The order of the low levels of He₂H₂⁴⁺ (60° rhombus, R = 2.5 bohr)

Two electrons move in the continuum around fixed nuclei: H(1), He(1), H(2) and He(2) go round a rhombus of side R, whose angle at H(1) is 60°, where R = 2.5. In atomic units Ĥ = h₁ + h₂ + 1/r₁₂, with h = −∇²/2 − 1/r_H(1) − 2/r_He(1) − 1/r_H(2) − 2/r_He(2). Energies omit the nuclear repulsion, 4·2/2.5 + 4/2.5 + 1/4.33 ≈ 5.031. The point group is D2h, with H(1) at (2.17, 0, 0), He(1) at (0, 1.25, 0), H(2) at (−2.17, 0, 0) and He(2) at (0, −1.25, 0). Levels are numbered 1¹Ag, 2¹Ag, … in each sector. How much of their order can be proved?

Bounds are rounded outwards (lower ones down, upper ones up). Gaps come from the printed numbers.

The states of h below −0.88 are counted by the eigenvalues above 1 of its Birman–Schwinger kernel. Expanding that in 2024 Sturmians, with a bound on the rest, shows that eigenvalue number 28 is at most 0.98, so there are only 27: 7×ag + 5×b₂u + 4×b₃u + 4×b₁u + 2×b₁g + 2×b₃g + 2×b₂g + au. Gaussian orbitals |i⟩ approximate those, and b₃u + 2×b₂u + 2×ag + b₁g + b₂g + b₃g more allow for correlation. Bounds on their residuals prove h ≥ Σ eᵢ|i⟩⟨i| − 0.88(1 − P), where P projects on all 35. These are the main ones used below, with their radius about the centre of charge, their mean inverse distance from each kind of centre (which shows where they sit) and their e:

orbital | √⟨r²⟩ | ⟨1/r_H(1)⟩ | ⟨1/r_He(1)⟩ | e
1ag | 1.38 | 0.42 | 1.15 | −3.732
1b₂u | 1.49 | 0.40 | 1.26 | −3.510
1b₃u | 2.06 | 0.66 | 0.49 | −2.415
2ag | 2.09 | 0.66 | 0.61 | −2.264
1b₁u | 2.0 | 0.39 | 0.54 | −2.048
3ag | 2.3 | 0.45 | 0.56 | −1.849
1b₁g | 2.4 | 0.41 | 0.50 | −1.702
2b₂u | 3.0 | 0.33 | 0.48 | −1.553

Without repulsion a configuration has its bare energy, the sum of its e. A state with an electron outside P is only known to lie above −3.732 − 0.88 = −4.612, a ceiling on every bound from these orbitals. Bazley's projection restores part of the repulsion: by Cauchy–Schwarz, 1/r₁₂ is at least the operator that is (Q r₁₂ Q)⁻¹ on a set Q of configurations and 0 elsewhere, so that replacement lowers every level. Here Q holds all 1225 products, and the true Ĥ in the same space gives upper bounds (36 s). Each gap is relative to the level's distance below the one-electron ion at −3.729.

level | leading configuration (uncertified) | its bare energy | lower | upper | gap
1¹Ag | (1ag)² 76% | −3.732 − 3.732 = −7.464 | −6.889 | −6.872 | 0.54%
1³B₂u | 1ag 1b₂u over 99% | −3.732 − 3.510 = −7.242 | −6.821 | −6.811 | 0.32%
1¹B₂u | 1ag 1b₂u 92% | −3.732 − 3.510 = −7.242 | −6.234 | −6.137 | 4.0%
2¹Ag | (1b₂u)² 68% | −3.510 − 3.510 = −7.020 | −6.161 | −6.074 | 3.7%
1³B₃u | 1ag 1b₃u 98% | −3.732 − 2.415 = −6.147 | −5.710 | −5.696 | 0.71%
1¹B₃u | 1ag 1b₃u 96% | −3.732 − 2.415 = −6.147 | −5.665 | −5.642 | 1.2%
1³Ag | 1ag 2ag 96% | −3.732 − 2.264 = −5.996 | −5.552 | −5.535 | 0.94%
1³B₁g | 1b₂u 1b₃u 97% | −3.510 − 2.415 = −5.925 | −5.487 | −5.472 | 0.86%
1¹B₁g | 1b₂u 1b₃u 94% | −3.510 − 2.415 = −5.925 | −5.484 | −5.468 | 0.92%
3¹Ag | 1ag 2ag 80% | −3.732 − 2.264 = −5.996 | −5.483 | −5.437 | 2.7%
2³B₂u | 1b₂u 2ag 96% | −3.510 − 2.264 = −5.774 | −5.350 | −5.333 | 1.1%
1³B₁u | 1ag 1b₁u 96% | −3.732 − 2.048 = −5.780 | −5.331 | −5.313 | 1.1%
1¹B₁u | 1ag 1b₁u 93% | −3.732 − 2.048 = −5.780 | −5.285 | −5.255 | 2.0%
2¹B₂u | 1b₂u 2ag 80% | −3.510 − 2.264 = −5.774 | −5.276 | −5.239 | 2.5%
2³Ag | 1ag 3ag 89% | −3.732 − 1.849 = −5.581 | −5.138 | −5.120 | 1.3%
1¹B₃g | 1b₂u 1b₁u 79% | −3.510 − 2.048 = −5.558 | −5.124 | −5.108 | 1.2%
1³B₃g | 1b₂u 1b₁u 87% | −3.510 − 2.048 = −5.558 | −5.117 | −5.101 | 1.2%
4¹Ag | 1ag 3ag 73% | −3.732 − 1.849 = −5.581 | −5.066 | −5.024 | 3.2%
2³B₁g | 1ag 1b₁g 94% | −3.732 − 1.702 = −5.434 | −5.015 | −4.999 | 1.3%
2¹B₁g | 1ag 1b₁g 87% | −3.732 − 1.702 = −5.434 | −4.989 | −4.964 | 2.0%
3³B₂u | 1ag 2b₂u 64% | −3.732 − 1.553 = −5.285 | −4.974 | −4.960 | 1.1%
3¹B₂u | 1ag 2b₂u 55% | −3.732 − 1.553 = −5.285 | −4.960 | −4.931 | 2.4%

The same calculation puts every other level at −4.917 or above, so exactly 12·1 + 10·3 = 42 states lie lower, counting each level's spin and spatial degeneracy. The proved order is 1¹Ag < 1³B₂u < {1¹B₂u, 2¹Ag} < 1³B₃u < 1¹B₃u < 1³Ag < {1³B₁g, 1¹B₁g, 3¹Ag} < 2³B₂u < 1³B₁u < {1¹B₁u, 2¹B₂u} < {2³Ag, 1¹B₃g, 1³B₃g} < 4¹Ag < 2³B₁g < {2¹B₁g, 3³B₂u, 3¹B₂u}, with chains of overlapping enclosures in braces. Within braces, 2³Ag lies below 1³B₃g; 2¹B₁g lies below 3¹B₂u. Repulsion puts 1³B₃g below 4¹Ag, although 1b₂u 1b₁u starts 0.023 above 1ag 3ag.

Separate Temple–Lehmann bounds with correlated Gaussians narrow 1¹Ag to [−6.87414953, −6.87413967], 1³B₂u to [−6.8114255, −6.8114130], 1¹B₂u to [−6.1494608, −6.1494472] and 2¹Ag to [−6.08505, −6.08493]. That sharpens the order to 1¹Ag < 1³B₂u < 1¹B₂u < 2¹Ag < 1³B₃u < 1¹B₃u < 1³Ag < {1³B₁g, 1¹B₁g, 3¹Ag} < 2³B₂u < 1³B₁u < {1¹B₁u, 2¹B₂u} < {2³Ag, 1¹B₃g, 1³B₃g} < 4¹Ag < 2³B₁g < {2¹B₁g, 3³B₂u, 3¹B₂u}. Within braces, 2³Ag lies below 1³B₃g; 2¹B₁g lies below 3¹B₂u.

Where one configuration makes up at least half of both a triplet and a singlet of the same symmetry, the best of these enclosures test Hund's rule. The means are those of the pure configuration in each spin:

configuration | levels | ⟨r₁₂⟩ | ⟨1/r₁₂⟩ | singlet − triplet | lower level
1ag 1b₂u | 1³B₂u, 1¹B₂u | 2.51, 1.10 | 0.432, 1.24 | [0.6619522, 0.6619783] | triplet
1ag 1b₃u | 1³B₃u, 1¹B₃u | 2.44, 2.24 | 0.465, 0.544 | [0.031, 0.068] | triplet
1ag 2ag | 1³Ag, 3¹Ag | 2.38, 2.32 | 0.478, 0.586 | [0.052, 0.115] | triplet
1b₂u 1b₃u | 1³B₁g, 1¹B₁g | 2.42, 2.40 | 0.469, 0.498 | [−0.012, 0.019] | undecided
1b₂u 2ag | 2³B₂u, 2¹B₂u | 2.50, 2.31 | 0.454, 0.590 | [0.057, 0.111] | triplet
1ag 1b₁u | 1³B₁u, 1¹B₁u | 2.35, 2.15 | 0.493, 0.587 | [0.028, 0.076] | triplet
1ag 3ag | 2³Ag, 4¹Ag | 2.48, 2.38 | 0.489, 0.612 | [0.054, 0.114] | triplet
1b₂u 1b₁u | 1³B₃g, 1¹B₃g | 2.33, 2.30 | 0.499, 0.546 | [−0.023, 0.009] | undecided
1ag 1b₁g | 2³B₁g, 2¹B₁g | 2.60, 2.56 | 0.458, 0.514 | [0.010, 0.051] | triplet
1ag 2b₂u | 3³B₂u, 3¹B₂u | 3.11, 3.08 | 0.387, 0.444 | [0.000, 0.043] | undecided